Second-order bounds on the valence population of N in triplet NBr

NBr has a bond of 1.79 Å, with z pointing from N to Br. Ĥ is the Coulomb Hamiltonian of 12 electrons (30 more are frozen) in 8 orbitals: 8σ² 9σ² 10σ² 4π⁴ 5π² of Hartree–Fock (ROHF) in cc-pVTZ, and the virtual combination closest to the STO-3G space. Its rounded integrals define a finite-basis problem, not the continuum one. Energies are in Eh, with totals counted from E(ROHF) = −2626.841 Eh. The spin-averaged Fock levels are 8σ −1.170 (51% on Br), 9σ −0.897 (54% on Br), 10σ −0.532 (57% on N), 4π −0.481 (95% on Br), 5π −0.195 (95% on N) and 11σ 0.265 (51% on Br). Percentages are uncertified weights of orbitals on atoms and, below, of vectors in excitations i → a of the ROHF determinant (only the largest are listed).

ψ is the lowest of 96 ³A₂ states (in C₂v), and A is the valence population of N, the number of electrons in its atomic orbitals. Operators are projected on these states. Atomic orbitals are the valence STO-3G functions, projected on the active orbitals and Löwdin-orthogonalized. Enclose ⟨A⟩ in ψ with a width quadratic in the error of the trial states φ: Ritz vectors in the Hartree–Fock determinant's Krylov spaces. A sharp floor under the second level may be used. Bounds are rounded outwards. Widths are taken from the printed bounds; other table entries, intermediate steps and diagnostics use unrounded values.

As exceptions, shares of the width and ratios quoted in the text come from the printed numbers. The bound s on the sine of φ's angle to ψ is rounded up.

The one-electron matrix of A has the rounded eigenvalues 0 (×4), 1 (×4). Filling the unrounded ones from either end with 7 up spins and 5 down spins gives A₋ = 4 ≤ A ≤ A₊ = 8. The second ³A₂ level (85% 4π → 5π), rounded down, is β = 0.200. A verified Cholesky factorization of Ĥ − β plus a rank-one term proves that only ψ lies below it (this step needs the whole matrix, and is not timed below). Let E and a be the means in φ, r = (Ĥ − E)φ, σ = ‖r‖ and f = (A − a)φ. By Temple and Eckart, the sine of φ's angle to ψ is at most s = σ/√(σ² + (β − E)²).

For x ⊥ φ, subtracting [Ĥ, |x⟩⟨φ| − |φ⟩⟨x|] from A leaves ⟨A⟩ unchanged since ψ is an eigenstate (the hypervirial theorem). In φ, the mean becomes a′ = a − 2⟨r, x⟩ and the spread ρ = ‖f − Kx‖, where K is Ĥ − E projected off φ. Splitting ψ along and across φ then puts ⟨A⟩ between a′ ∓ 2sρ + s²(A∓ − a′ ∓ 2σ‖x‖), and solving Kx ≈ f removes the term linear in s.

Krylov 8 has E = −0.0398 and σ = 0.005490, so s = 0.005490/√(0.005490² + 0.2398²) ≈ 0.0229. It has a = 5.15213, ‖f‖ = 0.6633 and ⟨r, f⟩ = 0.000268. On f, K has mean 0.77276 and root mean square 0.82071, so the best multiple is x = (0.77276/0.82071²) f = 1.15 f, with ρ = 0.6633×√(1 − (0.77276/0.82071)²) ≈ 0.223. With x minimizing ρ among m vectors f, Kf, …:
m | ms | ρ | ‖x‖ | a′ | 2sρ | lower | upper
0 | – | 0.663 | 0 | 5.15213 | 0.0304 | 5.121 | 5.184
1 | 0.4 | 0.223 | 0.761 | 5.15151 | 0.0102 | 5.140 | 5.164
2 | 1 | 0.104 | 0.943 | 5.15170 | 0.00477 | 5.146 | 5.158
4 | 2 | 0.0490 | 1.03 | 5.15187 | 0.00224 | 5.1490 | 5.1557
8 | 3 | 0.00511 | 1.10 | 5.15233 | 0.000234 | 5.1514 | 5.1541
16 | 4 | 9.46×10⁻⁶ | 1.10 | 5.15235 | 4.33×10⁻⁷ | 5.1517 | 5.1539

At m = 16 the bounds are 5.15235 − 4.33×10⁻⁷ − 0.000524×(1.152 + 0.012) and 5.15235 + 4.33×10⁻⁷ + 0.000524×(2.848 + 0.012). The two terms in ρ are then 0.039% of the width, against 97% at m = 0. The last x is 51% 4π → 5π, 34% 10σ → 11σ and 7.4% 8σ → 11σ, and its largest contributions to a′ − a are 0.0018 (4π → 5π), −0.0011 (10σ → 11σ) and −0.00022 (10σ² 4π → 5π 11σ²).

Diagonalization gives 5.152357, from which these errors are counted. Each row uses the first m within 15% of its best width, and the last column divides its width by 0.0378, the distance from ROHF's 5.1146 to the uncertified true 5.1524 (A₋ or A₊ marks a bound no better than that):
φ | dimension | σ | s | error of a | of the last a′ | width at m = 0 | m used | lower | upper | relative width
ROHF | 1 | 0.214 | 0.730 | −0.038 | 0.0059 | 3.8 | 2 | A₋ | 7.2 | 85
Krylov 2 | 2 | 0.0832 | 0.337 | −0.032 | −0.0014 | 1.4 | 4 | 4.95 | 5.53 | 15
Krylov 4 | 4 | 0.0304 | 0.127 | −0.021 | −0.0013 | 0.41 | 8 | 5.129 | 5.200 | 1.9
Krylov 6 | 6 | 0.0140 | 0.0585 | −0.0045 | −0.00014 | 0.18 | 8 | 5.147 | 5.163 | 0.42
Krylov 8 | 8 | 0.00549 | 0.0229 | −0.00023 | −9.7×10⁻⁶ | 0.063 | 16 | 5.1517 | 5.1539 | 0.058
Krylov 12 | 12 | 0.000472 | 0.00197 | −0.00021 | −9.0×10⁻⁸ | 0.0053 | 16 | 5.152352 | 5.152369 | 0.00045

From Krylov 2 to Krylov 12, s falls 170-fold, the plain width 260-fold and the corrected one 34000-fold. The ROHF value, 5.1145509, is first excluded by Krylov 4, and Krylov 12 proves that correlation in this space raises ⟨A⟩ by 0.037801 to 0.037819. The net charge on N, 5 − ⟨A⟩, lies in [−0.152369, −0.152352]. Of the uncertified shift, 0.0378, changes of occupation (chiefly 8σ −0.007, 10σ −0.042, 4π −0.024, 5π +0.023 and 11σ +0.055) supply 0.0182. The other 0.0196 is off-diagonal, A_pq times the density matrix, with its largest terms from 4π–5π (4×0.226×0.0541 ≈ 0.049), 10σ–11σ (2×0.403×(−0.0276) ≈ −0.022) and 8σ–11σ (2×0.291×(−0.0155) ≈ −0.0090).

Changing N–Br from 1.79 Å, with new orbitals, Krylov 12 gives:
N–Br | ROHF | range | s | m | ρ | a′ | lower | upper
1.60 Å | 5.293 | [4, 8] | 0.00046 | 16 | 1.8×10⁻⁶ | 5.3384400 | 5.3384397 | 5.3384406
2.10 Å | 4.945 | [4, 8] | 0.0035 | 16 | 5.9×10⁻⁵ | 4.989409 | 4.989396 | 4.989446
2.40 Å | 4.85 | [4, 8] | 0.012 | 16 | 0.00012 | 4.94310 | 4.94297 | 4.94350
2.90 Å | 4.764 | [4, 8] | 0.032 | 16 | 8.4×10⁻⁵ | 4.9682 | 4.9672 | 4.9712

So ⟨A⟩ is lower at 2.40 Å than at any other value shown.